8 particles with the logarithmic repulsion −ln r in a periodic 2D cell

8 identical classical particles lie in a periodic cell of area 8, which is a square. They and their images interact by v(r) = −ln r, in a uniform neutralizing background. Enclose e₀, the least value of the energy per particle e.

Bounds, including those on the frustration, are rounded outwards (lower ones down, upper ones up). Gaps come from the printed bounds.

The edges are 2.828, 2.828, and the wave exp(2πik·x) with indices (n₁ n₂) has k² = q/8, where q = n₁² + n₂². Take Ewald's split v = s + w with s = ½E₁(πr²), and let a hat denote the Fourier transform. Then e = b + ½ Σ s(r) + ½ Σ m ŵ(k). The first sum is over a particle's partners and images, averaged over particles, and the second over k ≠ 0, with m = |Σ exp(2πik·x)|²/64. The constant is b = [−ŝ(0) − w(0)]/2 = −0.680486. Both sums are nonnegative, so e₀ ≥ −0.6805.

A Bravais lattice fits if its reciprocal basis has integer indices with determinant ±8. The best found are:
basis | q | first three r (partners) | ½ Σ s | ½ Σ m ŵ | e, at most
(2 −2) (1 3) | 8, 10 | 1 (2), 1.118 (4), 1.803 (4) | 0.009586 | 0.011899 | −0.65900
(2 2) (2 −2) | 8, 8 | 1 (4), 1.414 (4), 2 (4) | 0.01117 | 0.01405 | −0.65526
(1 2) (3 −2) | 5, 13 | 0.791 (2), 1.275 (2), 1.414 (2) | 0.0264 | 0.0365 | −0.6175
(2 0) (1 4) | 4, 17 | 0.707 (2), 1.414 (2), 1.458 (4) | 0.0453 | 0.0665 | −0.5686
None of 304 numerical descents beats the first.

Following Delsarte and Yudin, move a function g(x) = Σ g_k cos(2πk·x)/8 from the first sum to the second. Both stay nonnegative if g lies below s summed over images and g_k ≥ −ŵ(k), and the bound rises by [g₀ − g(0)]/2. Linear programs find g, and Taylor bounds on boxes prove the inequality. Gaps are relative to the 0.0215 between b and the upper bound. Unused waves have g_k = 0, so their ½ Σ m ŵ is dropped, which is listed for the best trial on the same scale. The relaxed (dual) optimum can give an unused wave an impossible m ≤ −0.002, and the first with k² < 5.5 is named.
q up to | waves | lower bound | gap | dropped | violated | seconds
2 | 8 | −0.6743 | 71% | 55% | m(2 0) = −0.39 | 0.09
5 | 20 | −0.6716 | 59% | 55% | m(4 0) = −0.33 | 0.1
8 | 24 | −0.66695 | 37% | 23% | m(4 0) = −0.31 | 0.09
17 | 56 | −0.65969 | 3.2% | under 0.1% | m(4 2) = −0.12 | 0.2
26 | 88 | −0.65954 | 2.5% | under 0.1% | – | 0.3
40 | 128 | −0.65954 | 2.5% | under 0.1% | – | 0.07
So −0.65954 ≤ e₀ ≤ −0.65900.

Some waves of the best certificate, with m averaged over those related by symmetry (uncertified; 0 means zero within the solvers' tolerance):
indices | number | q | k | ŵ | ŵ + g_k | m, relaxed | m, trial
(1 0) | 4 | 1 | 0.354 | 0.860 | 0.857 | 0 | 0
(1 1) | 4 | 2 | 0.500 | 0.290 | 0.279 | 0 | 0
(2 0) | 4 | 4 | 0.707 | 0.0662 | 0.0518 | 0 | 0
(2 1) | 8 | 5 | 0.791 | 0.0357 | 0.0220 | 0 | 0
(2 2) | 4 | 8 | 1.000 | 0.00688 | 0 | 0.41 | 0.50
(3 0) | 4 | 9 | 1.061 | 0.00413 | 0 | 0.19 | 0
(3 1) | 8 | 10 | 1.118 | 0.00251 | 0 | 0.43 | 0.50
(3 2) | 8 | 13 | 1.275 | 0.000594 | 0 | 0.040 | 0
(4 0) | 4 | 16 | 1.414 | 0.000149 | 0.0014 | 0 | 0
Over all waves, and from unrounded values, the trial's ½ Σ (ŵ + g_k) m is under 1% of the gap, and its pairs' s − g is the rest.

The infinite triangular crystal has e = −0.66056. This cell provably frustrates it, by between 0.0010 and 0.0016 per particle.